Casimir bounds for spins 1/2 on a doubly bridged pair of tetrahedra

All 8 sites have spin s = 1/2. H = Σ J Sᵢ·Sⱼ over 14 bonds:
J = 2 on 1–3, 1–4, 2–3, 2–4, 3–4, 5–6, 5–7, 5–8, 6–7, 6–8, 7–8
J = 1 on 1–2, 3–6, 4–5
Bound E₀, the lowest of its 256 energies, by splitting H into solvable pieces.

Bounds are rounded outwards (lower ones down, upper ones up). Gaps, the slack and its shares come from the printed numbers.

If H is a sum of pieces, E₀ is at least the sum of their lowest eigenvalues. S(A) sums the spins on the sites A, so S(A)² = Σ s(s+1) + 2Σ Sᵢ·Sⱼ. Two such spins of sizes a and b, coupled to c (written a ⊗ b → c), have S(A)·S(B) = [c(c+1) − a(a+1) − b(b+1)]/2. Images are under the 8 symmetries generated by (1 2), (7 8) and (3 4)(5 6).

Minimizing each bond, E₀ ≥ −3×(1/2)×(1/2 + 1) − 11×2×(1/2)×(1/2 + 1) = −18.75. That would need S₃·S(1,2,4,6) = −4×0.75 = −3, below its minimum −1.5.

A star is a site with some of its neighbours. A linear program shares the couplings among stars:
  S₅·S(4,6,7,8) ≥ −(1/2)×(2 + 1) = −1.5; likewise S₆·S(3,5,7,8)
  0.5 S₁·S(2,3,4) ≥ −0.5×(1/2)×(3/2 + 1) = −0.625; likewise S₂·S(1,3,4)
  S₃·S(1,2,4) ≥ −(1/2)×(3/2 + 1) = −1.25; likewise S₄·S(1,2,3)
  S₇·S(5,6,8) ≥ −(1/2)×(3/2 + 1) = −1.25; likewise S₈·S(5,6,7)
  0.5 S₁·S(3,4) ≥ −0.5×(1/2)×(1 + 1) = −0.5; likewise S₂·S(3,4)
Pairs in several pieces get their full J: 2×0.5 = 1 on 1–2; 1 + 2×0.5 = 2 on 1–3; 2×1 = 2 on 3–4, 5–6, 5–7, 7–8 (and pairs equivalent by symmetry). So E₀ ≥ −2×1.5 − 2×0.625 − 2×1.25 − 2×1.25 − 2×0.5 = −10.25. No weights do better: ⟨Sᵢ·Sⱼ⟩ = −0.25 on 1–2, 3–4, 3–6, 4–5, 5–7, 5–8, 6–7, 6–8; −0.5 on 1–3, 1–4, 2–3, 2–4; −0.75 on 5–6, 7–8 obeys all such inequalities at this energy. But it makes S(1,2,3,4)² = 3 + 2×(−2×0.25 − 4×0.5) = −2, below its minimum 0.

Adding triangles and tetrahedra:
  0.5 S₃·S(1,2,4,6) ≥ −0.5×(1/2)×(2 + 1) = −0.75; likewise S₄·S(1,2,3,5)
  0.5 S(1,2,3,4)² ≥ 0
  0.5 S₃·S(1,2,6) ≥ −0.5×(1/2)×(3/2 + 1) = −0.625; likewise S₄·S(1,2,5)
  S(5,6,7,8)² ≥ 0
Pairs in several pieces get their full J: 1 + 2×0.5 = 2 on 1–3, 3–4; 2×0.5 = 1 on 3–6 (and pairs equivalent by symmetry). Subtract the squares' s(s+1) terms, 6×0.75 = 4.5. So E₀ ≥ −2×0.75 − 2×0.625 − 4.5 = −7.25. Bicliques such as S(1,2)·S(3,4) gain nothing.

S(A)², S(B)² and S(A)·S(B) commute, so mixed pieces are solvable too, bonded or not:
  0.25 S(3,5,6,7,8)² ≥ 0.25×(1/2)×(3/2) = 0.1875; likewise S(4…8)²
  S₃·S(1,2,4) + 0.25 S(1,2,4)² is least at 1/2 ⊗ 1/2 → 0: (−0.75) + 0.25×0.75 = −0.5625 [2 images]
  0.5 S₃·S(1,2,6) ≥ −0.5×(1/2)×(3/2 + 1) = −0.625; likewise S₄·S(1,2,5)
  −0.5 S₃·S(5,7,8) + 0.25 S(5,7,8)² is least at 1/2 ⊗ 1/2 → 1: −0.5×0.25 + 0.25×0.75 = 0.0625 [2 images]
  0.25 S(5,6,7)² ≥ 0.25×(1/2)×(3/2) = 0.1875; likewise S(5,6,8)²
Pairs in several pieces get their full J: 2×0.5 = 1 on 1–2, 3–6; 1 + 2×0.5 = 2 on 1–3; 2×1 = 2 on 3–4; 0.5 − 0.5 = 0 on 3–5, 3–7; 4×0.5 = 2 on 5–6, 5–7, 7–8 (and pairs equivalent by symmetry). Subtract the squares' s(s+1) terms, 7×0.75 = 5.25. So E₀ ≥ 2×0.1875 − 2×0.5625 − 2×0.625 + 2×0.0625 + 2×0.1875 − 5.25 = −6.75.

Any state's mean energy bounds E₀ from above. A collinear state with 3, 4, 7, 8 down frustrates 1–2, 3–4, 5–6, 7–8 and gives −8×0.5 − 2×0.25 + 0.25 + 3×0.5 = −2.75. In a coupled state Sᵢ acts as gᵢS(A) (projection theorem), with g = 1 at first. Joining A to B adds the energy K times the product S(A)·S(B), where K = Σ J gᵢgⱼ over the bonds between them:
  Align S(1,2) to 1: g = 1/2, inner bonds 1×0.25 = 0.25.
  Align S(3,4) to 1: g = 1/2, inner bonds 2×0.25 = 0.5.
  S₇ with S₈, 1/2 ⊗ 1/2 → 0: product (0 − 0.75 − 0.75)/2 = −0.75, K = 2, energy −1.5.
  S(1,2) with S(3,4), 1 ⊗ 1 → 0: product (0 − 2 − 2)/2 = −2, K = 4×2×(1/2)×(1/2) = 2, energy −4.
  S₅ with S₆, 1/2 ⊗ 1/2 → 0: product (0 − 0.75 − 0.75)/2 = −0.75, K = 2, energy −1.5.
So E₀ ≤ 0.25 + 0.5 − 2×1.5 − 4 = −6.25, with S = 0.

method | certified E₀ | relative gap to −6.3697
14 bonds | ≥ −18.7500 | 194%
+ 60 stars | ≥ −10.2500 | 61%
+ 10 triangles and tetrahedra | ≥ −7.2500 | 14%
+ 7 bicliques | ≥ −7.2500 | 14%
10 pieces as above | ≥ −6.7500 | 6.0%
SDP, ⟨O†O⟩ ≥ 0 for O linear in the spins (11 moments, <0.1 s) | ≥ −8.2501 | 30%
SDP, O quadratic (62 moments, 0.1 s) | ≥ −6.3777 | 0.13%
collinear | ≤ −2.7500 | 57%
coupled | ≤ −6.2500 | 1.9%
diagonalization (blocks ≤ 28, <0.1 s) | −6.3698 to −6.3697 | 0

Uncertified ⟨Sᵢ·Sⱼ⟩, averaged over images, in the ground state (coupled state in brackets): 0.250 (0.250) on 1–2, −0.490 (−0.500) on 1–3, 0.242 (0.250) on 3–4, −0.127 (0.000) on 3–6, 0.242 (−0.750) on 5–6, −0.490 (0.000) on 5–7, 0.250 (−0.750) on 7–8. The last split's slack, −6.3697 + 6.75 = 0.3803, divides among its pieces by how far their means in that state (from unrounded correlations) exceed their minima:
piece | mean | minimum | share with images
−0.5 S₃·S(5,7,8) + 0.25 S(5,7,8)² | 0.141 | 0.0625 | 41%
0.5 S₃·S(1,2,6) | −0.553 | −0.625 | 38%
S₃·S(1,2,4) + 0.25 S(1,2,4)² | −0.539 | −0.5625 | 12%
0.25 S(3,5,6,7,8)² | 0.198 | 0.1875 | 6%
0.25 S(5,6,7)² | 0.1939 | 0.1875 | 3%

Diagonalization finds S = 0 for the ground state. It puts other total spins, led by 1, above −4.8417, so at least 1.528 higher.